A particle in a convex pentagon

The vertices are A(0, 0), B(1, 0), C(3, 1), D(4, 2) and E(0, 2). Bound the lowest eigenvalue λ of the continuum −∇² with hard walls.

Bounds are rounded outwards (lower ones down, upper ones up), and mean energies are rounded up. Gaps and errors come from the printed bounds.

Each side has a linear function d that vanishes on it, and a point's distance from it is d/|∇d|.

side | function | length | value at (1, 1) | length/distance
AB | d₁ = y | 1 | 1 | 1
BC | d₂ = 2y + 1 − x | √5 | 2 | 5/2
CD | d₃ = y + 2 − x | √2 | 2 | 1
DE | d₄ = 2 − y | 4 | 1 | 4
EA | d₅ = x | 2 | 1 | 2

The area is S = 5.5, the perimeter P = 10.6503, and the last column adds up to Q = 10.500. As d₂ + 2d₄ + d₅ = 5, the inradius is R ≤ 5/(√5 + 2 + 1) ≤ 0.9550. With j = 2.4048255… the first zero of J₀, the classical inequalities for convex regions give:

name | inequality | bound
Hersch | λ ≥ (π/2R)² | 2.705
Makai | λ ≥ (πP/4S)² | 2.313
Faber–Krahn | λ ≥ πj²/S | 3.303
Pólya–Szegő | λ ≤ j²Q/2S | 5.521
Pólya | λ ≤ (πP/2S)² | 9.253

Next, |∇ψ|² = (1/5)(∂xψ + 2∂yψ)² + (1/5)(2∂xψ − ∂yψ)². The longest chords in these directions are 1×(1, 2) (between B and (2, 2)) and (5/4)×(2, −1) (between E and (5/2, 3/4)). On a chord t×v, the squared derivative along v costs at least π²/t², so λ ≥ π²(1/5 + 16/125) ≥ 3.237.

Barta's bound is the infimum of −∇²φ/φ for a positive φ. With φ = d₁^0.4 d₂^0.6 d₃^0.4 d₄ d₅ that ratio is

0.24/d₁² + 1.2/d₂² + 0.48/d₃² − 0.96/(d₁d₂) − 0.32/(d₁d₃) + 0.8/(d₁d₄) − 1.44/(d₂d₃) + 2.4/(d₂d₄) + 1.2/(d₂d₅) + 0.8/(d₃d₄) + 0.8/(d₃d₅).

Exact Bernstein coefficients on 16 triangles show it to be at least 3.05. At (1, 1), where d = (1, 2, 2, 1, 1), it is 3.060. This bound is below Faber–Krahn's.

Crouzeix–Raviart elements prove λ₂ ≥ 8.09, so Temple's bound is mean − variance/(8.09 − mean). The trial states are d₁d₂d₃d₄d₅ times a polynomial. The mean energy and variance below belong to the polynomial that is best for Temple, and Rayleigh's upper bound has its own.

degree | terms | mean | variance | Temple | Rayleigh | gap/Rayleigh | time
0 | 1 | 6.671 | 54.6 | no bound | 6.671 | – | 4 ms
1 | 3 | 5.118 | 9.837 | 1.808 | 4.978 | 64% | 5 ms
2 | 6 | 4.854 | 8.01 | 2.378 | 4.687 | 49% | 6 ms
4 | 15 | 4.748 | 4.94 | 3.269 | 4.539 | 28% | 10 ms
6 | 28 | 4.6571 | 3.085 | 3.758 | 4.517 | 17% | 20 ms
8 | 45 | 4.648 | 2.39 | 3.953 | 4.5103 | 12% | 30 ms

Lehmann–Goerisch with 566 quintic finite-element functions gives 4.505919 ≤ λ ≤ 4.505920. Measured from the latter, Temple's error at degree 8 is about 130 times Rayleigh's. At C, with 161.6°, ψ grows as r^1.11, but these polynomials as r².